The Hartree–Fock weight in 4-nitrophenol, from energy moments

4-Nitrophenol, C₆H₅NO₃, has the SMILES Oc1ccc([N+](=O)[O-])cc1, whose order numbers its heavy atoms. It is held planar, with these (y, z) in Å: O1 (−0.12, 3.00), C2 (−0.06, 1.65), C3 (1.16, 0.95), C4 (1.17, −0.44), C5 (−0.05, −1.12), N6 (−0.04, −2.59), O7 (1.05, −3.16), O8 (−1.13, −3.16), C9 (−1.27, −0.44), C10 (−1.27, 0.94), H on O1 (0.77, 3.37). The other hydrogens lie on the outer bisectors, with C–H = 1.09 Å. Ĥ is the Coulomb Hamiltonian of 8 of its 12 valence π electrons (64 electrons in all are frozen) in 8 orbitals: π₃² π₄² π₅² π₆² of Hartree–Fock (RHF) in 6-31G, and the 4 virtual π combinations closest to the STO-3G space. Its rounded integrals define a finite-basis problem, not the continuum one. Energies are in mEh, with totals counted from E(RHF) = −508.797 Eh. The Fock levels are π₃ −523 (22% on C5), π₄ −444 (50% each on O7 and O8), π₅ −384 (29% on C3), π₆ −360 (29% on C5), π₇ 89 (30% on N6), π₈ 192, π₉ 217 (28% on C2) and π₁₀ 417. Percentages are uncertified weights of orbitals on atoms and, below, of vectors in excitations i → a of the RHF determinant (only the largest are listed).

ψ is the lowest of 1764 ¹A′ states (in Cs), with energy E₀. Bound w = |⟨Φ|ψ⟩|², for the RHF determinant Φ, from its Lanczos coefficients a_k (diagonal) and b_k, which encode its energy moments, and a sharp floor under the second level. Bounds are rounded outwards. Widths are taken from the printed bounds; other table entries, intermediate steps and diagnostics use unrounded values.

As exceptions, (V/D)², the share of the variance and the share of the slack come from the printed numbers.

The second ¹A′ level (35% π₆ → π₈), rounded down, is β = 141. A verified Cholesky factorization of Ĥ − β plus a rank-one term proves that only ψ lies below it (this step needs the whole matrix, and is not timed below). So w is Φ's whole weight below 141. These are the heaviest excitations in ψ, each with the norm V and mean energy D of its part of ĤΦ, and the first-order weight (V/D)² (all uncertified):
excitation | coupling V | energy D | (V/D)² | weight in ψ
π₄² → π₇² | 116 | 680 | 0.029 | 0.032
π₅² → π₈² | 81 | 666 | 0.015 | 0.015
π₄² → π₇ π₉ | 85 | 1026 | 0.0069 | 0.013
π₅ π₆ → π₈ π₉ | 77 | 766 | 0.010 | 0.013
π₃ π₅ → π₈ π₁₀ | 73 | 1174 | 0.0039 | 0.0081

Their V² make up 57% of the variance, b₁² = 260.67². With a₁ = 0, Cantelli's inequality gives w ≥ 141²/(141² + 260.67²) ≈ 0.226. Next, a₂ = 786.68, so the Ritz values are 393.34 ∓ √(393.34² + 260.67²) = −78.53 and 865.21. As E₀ is below the first, averaging (Ĥ − 865.21)² in Φ gives w ≤ (260.67² + 865.21²)/943.74² ≈ 0.917 (Gauss). For the other side, the pivots of the Lanczos matrix minus β start from d₁ = −141, with d₂ = 786.68 − 141 + 260.67²/141 = 1127.6. Closing the chain with a* = β + b₂²/d₂ = 141 + 415.92²/1127.6 = 294.4 makes β an eigenvalue, with the levels −132.3, 141 and 1072.4 (Gauss–Radau) and the lowest eigenvector (1, −0.5075, 0.4947). No spectrum with these moments has less weight below β (Chebyshev–Markov–Stieltjes), so w ≥ 1/(1 + 0.5075² + 0.4947²) ≈ 0.665.

Repeating this for 9 steps (9 ms to find a_k and b_k), the lowest levels also enclose E₀ (Lehmann, Ritz). The last column uses the uncertified w = 0.8641:
k | a_k | b_k | d_k | a* | E₀ ≥ | E₀ ≤ | w ≥ | w ≤ | width/(1 − w)
1 | 0 | 261 | −141 | −341 | −481.9 | 0 | 0.226 | 1 | 5.7
2 | 787 | 416 | 1128 | 294 | −132.4 | −78.5 | 0.665 | 0.917 | 1.9
3 | 1301 | 608 | 1006 | 509 | −101.4 | −90.2 | 0.810 | 0.885 | 0.55
4 | 1586 | 788 | 1077 | 717 | −96.0 | −92.8 | 0.848 | 0.874 | 0.19
5 | 1805 | 900 | 1088 | 885 | −94.7 | −93.6 | 0.858 | 0.869 | 0.081
6 | 1823 | 876 | 937 | 959 | −94.29 | −93.92 | 0.8621 | 0.8665 | 0.032
7 | 1668 | 765 | 709 | 967 | −94.20 | −94.07 | 0.8632 | 0.8650 | 0.013
8 | 1917 | 790 | 950 | 798 | −94.160 | −94.118 | 0.86372 | 0.86437 | 0.0048
9 | 1848 | 883 | 1050 | 884 | −94.146 | −94.131 | 0.86394 | 0.86419 | 0.0018

At k = 3, 72% of the slack is in the lower bound, whose spectrum puts 0.11 at 141. The true second level has 6.2×10⁻⁷, and the heaviest excited levels have 0.016 at 189 (79% π₆ → π₇), 0.021 at 487 (26% π₅² → π₈²) and 0.021 at 614 (36% π₄² → π₇²), uncertified. Lowering β to 23 or −47 would leave w ≥ 0.670 or 0.284. Knowing E₀ = −94.14 would give Eckart's w ≥ 141/235.14 ≈ 0.599, and Gordon's w ≤ 1/(1 + (94.14/260.67)²) ≈ 0.885, and then [0.829, 0.870] at k = 2, [0.8570, 0.8663] at k = 3 and [0.8621, 0.8650] at k = 4.